The one-dimensional soft-Coulomb model of He–H–H

Four electrons on a continuous line repel by w(r) = 1/√(r² + 1), in atomic units. Fixed nuclei of charges 2, 1 and 1 at x = −3, 1 and 3 attract each with v(x) = −2/√((x + 3)² + 1) − 1/√((x − 1)² + 1) − 1/√((x − 3)² + 1). E is the lowest singlet, and E′ the lowest triplet. Nuclear repulsion is not included.

Bounds, including those on v and orbital energies, are rounded outwards (lower ones down, upper ones up). Gaps come from the printed numbers.

Cutting the line at ±15 with Neumann conditions can only lower E, and v ≥ −0.284 outside. With one, two, three or four electrons out there, their repulsion dropped and the rest bounded as below, the energy is at least −4.347 − 0.284 = −4.631, −3.373 − 2 × 0.284 = −3.941, −1.918 − 3 × 0.284 = −2.770 or −4 × 0.284 = −1.136. So a lower bound for |x| < 15 holds on the whole line, up to −4.631.

At the nuclei, v(−3) = −2 − 1/√17 − 1/√37 = −2.407, v(1) = −2/√17 − 1 − 1/√5 = −1.932 and v(3) = −2/√37 − 1/√5 − 1 = −1.776. Inside the cuts, orbitals 1 to 5 have energies of at least −1.918, −1.688, −1.337, −1.089, −0.808. Dropping w gives E ≥ −2 × 1.918 − 2 × 1.688 = −7.212.

A preliminary trial state gives E ≤ −4.92. Bazley's inequality w ≥ P[P(w + c)⁻¹P]⁻¹P − c holds for any projection P and shift c > 0. If P keeps the orbital products with energy under the cutoff −4.92 + 6c, all others stay at or above −4.92, and a finite matrix gives the bound. Projected singly, the pairs in the orbitals (1,1,2,2), even or odd under exchange, would trade means for harmonic means:
pair | number | ⟨w⟩ | 1/⟨1/(w + 0.05)⟩ − 0.05
(1,1) even | 1 | 0.724 | 0.639
(1,2) odd | 3 | 0.285 − 0.030 ≈ 0.255 | 0.231
(1,2) even | 1 | 0.285 + 0.030 ≈ 0.315 | 0.252
(2,2) even | 1 | 0.641 | 0.520
First order is about −7.212 + 0.724 + 3 × 0.255 + 0.315 + 0.641 ≈ −4.767. The cutoff −4.62 keeps 197 singlets and gives −4.946. The best trial state's main configurations in the first eight orbitals have these uncertified weights.
orbitals | energy | in that matrix's lowest state | in the best trial state
(1,1,2,2) | −2 × 1.918 − 2 × 1.688 = −7.212 | 0.7614 | 0.7563
(1,1,2,3) | −2 × 1.918 − 1.688 − 1.337 = −6.861 | 0.1024 | 0.1013
(1,1,2,4) | −2 × 1.918 − 1.688 − 1.089 = −6.613 | 0.0536 | 0.0539
(1,2,2,3) | −1.918 − 2 × 1.688 − 1.337 = −6.631 | 0.0176 | 0.0165
(1,1,2,5) | −2 × 1.918 − 1.688 − 0.808 = −6.332 | 0.0124 | 0.0126
(1,2,2,4) | −1.918 − 2 × 1.688 − 1.089 = −6.383 | 0.0109 | 0.0113
(1,2,2,5) | −1.918 − 2 × 1.688 − 0.808 = −6.102 | 0.0097 | 0.0107
all others | – | 0.0320 | 0.0374

Rayleigh–Ritz with walls at ±15 gives upper bounds, and gaps are relative to w's effect, 2.28.
c | cutoff | Neumann states | lower | upper | gap | time
0.05 | −4.62 | 197 | −4.946 | −4.931 | 0.66% | 0.10 s
0.15 | −4.02 | 473 | −4.9397 | −4.9324 | 0.32% | 0.20 s
0.3 | −3.12 | 1387 | −4.9364 | −4.9333 | 0.14% | 1.3 s
So −4.9364 ≤ E ≤ −4.9333. Removing electrons in turn (the least spin is lowest, by Lieb–Mattis) leaves [He–H–H]⁺ in [−4.3451, −4.3431], costing 0.5882 to 0.5933, then [He–H–H]²⁺ in [−3.37286, −3.37285], costing 0.97024 to 0.97225, then [He–H–H]³⁺ in [−1.91714, −1.91713], costing 1.45571 to 1.45573.

The same method encloses the other state.
state | bound without w (inside the cuts) | main orbitals and weight | lower | upper | minus E
lowest triplet | −6.861 | (1,1,2,3), 61% | −4.7349 | −4.7291 | [0.1984, 0.2073]

Moving the three nuclei gives:
spacings | nuclear repulsion | that plus E | E′ − E
3, 1 | w(1) + 2w(3) + 2w(4) = 1.8246 | [−3.6251, −3.6189] | [0.3186, 0.3487]
3.5, 1.5 | w(1.5) + 2w(3.5) + 2w(5) = 1.4964 | [−3.6802, −3.6746] | [0.2740, 0.2916]
4, 2 | w(2) + 2w(4) + 2w(6) = 1.26108 | [−3.6754, −3.6722] | [0.1984, 0.2073]
4.5, 2.5 | w(2.5) + 2w(4.5) + 2w(7) = 1.0881 | [−3.6528, −3.6457] | [0.1208, 0.1399]
5.5, 3.5 | w(3.5) + 2w(5.5) + 2w(9) = 0.8534 | [−3.608, −3.596] | [0.030, 0.053]
So along this path the total has a local minimum between (3, 1) and (4.5, 2.5).